Temple's bound with a proved gap for an 11-site piece of the triangular lattice in the Hubbard model

The sites, with one orbital each, lie on a triangular grid:

 1   2   3   4
   5   6   7   8
             9  10
          11

The 18 nearest-neighbour bonds are 1–2–3–4, 5–6–7–8–9–10, 1–5, 2–5, 2–6, 3–6, 3–7, 4–7, 4–8, 7–9, 8–10 and 9–11. The Hamiltonian is H = −t Σ hᵢⱼ + U Σ nᵢ↑nᵢ↓, where hᵢⱼ = Σσ (c†ᵢσ cⱼσ + h.c.) hops along a bond. Here t = 1 and U = 2, so energies are in units of t.

With six electrons and total spin 0, this finite lattice model has 9,075 multiplets, with energies E₀ ≤ E₁ ≤ …. We bound E₀ from both sides, using only products of the Hamiltonian with vectors.

Bounds are rounded outwards: lower ones (including Temple's ρ) down, and upper ones (the mean energies) up. Differences and percentages come from the printed numbers.

Temple's inequality says that a state with mean energy m and variance σ² gives E₀ ≥ m − σ²/(ρ − m), provided that m < ρ ≤ E₁. It follows from ⟨(H − E₀)(H − ρ)⟩ ≥ 0. A Ritz value for E₁ is an upper bound, so it can't serve as ρ. But the repulsion is positive, so no level Eⱼ falls as U grows, and at U = 0 all are known. The one-electron levels are −3.6986, −2.6440, −1.3670, −0.4282, 0, 0.3777, 0.8353, 1.2817, 1.5531, 1.9468 and 2.1431. Listing their occupations from the lowest up, the free singlets begin:

level | occupations | energy
E₀ | 222 | −15.4192
E₁ | 2211 | −14.4804
E₂ | 22101 | −14.0522
E₃ | 221001 | −13.6745
E₄ | 2202 | −13.5416
E₅ | 2210001 | −13.2169

The free E₁ gives ρ = −14.481, but at U = 2 the best trial state has m = −14.0041229, which is above it. So start from E₄ ≥ −13.542 and raise U in steps, with the start and the steps planned from the numerical low spectrum up to the final U. Eⱼ ≥ x means that at most j levels lie below x, so finding i of them in a window under x leaves at most j − i below the window, there and at all larger U. Residuals verify each value to 10⁻⁴ (0.1 s in all, without the planning).

U | known | eigenvalues found below that | conclusion
0.1 | E₄ ≥ −13.542 | −13.5785 | E₃ ≥ −13.579
0.55 | E₃ ≥ −13.579 | −13.58692 | E₂ ≥ −13.588
1.15 | E₂ ≥ −13.588 | −13.5983 | E₁ ≥ −13.599

So ρ = −13.599 is valid at U = 2, whereas such a chain from E₂ or E₃ is estimated to end near −14.07 or −13.74. The trial states are Lanczos vectors grown from the free ground singlet, which has Σ⟨nᵢ↑nᵢ↓⟩ = 0.0632 + 0.0954 + 0.1030 + 0.0699 + 0.0976 + 0.0549 + 0.0920 + 0.0739 + 0.1411 + 0.0617 + 0.0117 = 0.8644, and so m ≈ −15.4192 + 2×0.8644. The tridiagonal matrix begins with −13.69, −5.74, −3.29, −1.61, −0.60 on its diagonal and 1.50, 2.82, 5.50, 5.99 beside it. Lehmann's bound is Temple's for the vector of the same Krylov space that makes it highest. Widths are shares of the 0.314 that m gains in all.

Lanczos steps | m ≥ E₀ | σ² | ρ − m | Temple | width | Lehmann | width
0 | −13.6899 | 2.237 | 0.0909 | −38.3 | 7838% | −38.3 | 7838%
1 | −13.962 | 0.255 | 0.363 | −14.67 | 225% | −14.60 | 203%
2 | −13.988 | 0.0801 | 0.389 | −14.20 | 68% | −14.14 | 48%
3 | −13.996 | 0.0331 | 0.397 | −14.080 | 27% | −14.050 | 17%
4 | −14.000 | 0.0194 | 0.401 | −14.049 | 16% | −14.025 | 8.0%
6 | −14.0029 | 0.00469 | 0.4039 | −14.015 | 3.9% | −14.0083 | 1.7%
8 | −14.00375 | 0.00173 | 0.40475 | −14.0081 | 1.4% | −14.0054 | 0.53%
10 | −14.00403 | 0.000459 | 0.40503 | −14.0052 | 0.37% | −14.00449 | 0.15%
12 | −14.00410 | 0.000098 | 0.40510 | −14.00435 | 0.080% | −14.00422 | 0.038%
15 | −14.0041229 | 0.0000089 | 0.4051229 | −14.004145 | 0.0070% | −14.004135 | 0.0039%

Taking E₀ ≈ −14.0041229, after two steps the upper bound is off by 0.016 and Temple's by 0.20. The inequality allows the admixed states to sit at ρ, 0.405 above E₀, while their typical excitation energy σ²/(m − E₀) is 0.0801/0.016 ≈ 5.0. The numerical E₁ ≈ −13.084 in place of ρ would narrow Temple's last bracket by a factor of 2.27. Temple's last bound is −14.004145, and Lehmann's best gives −14.004135 ≤ E₀ ≤ −14.0041229. This singlet is nondegenerate, with the next at least 0.4051229 higher.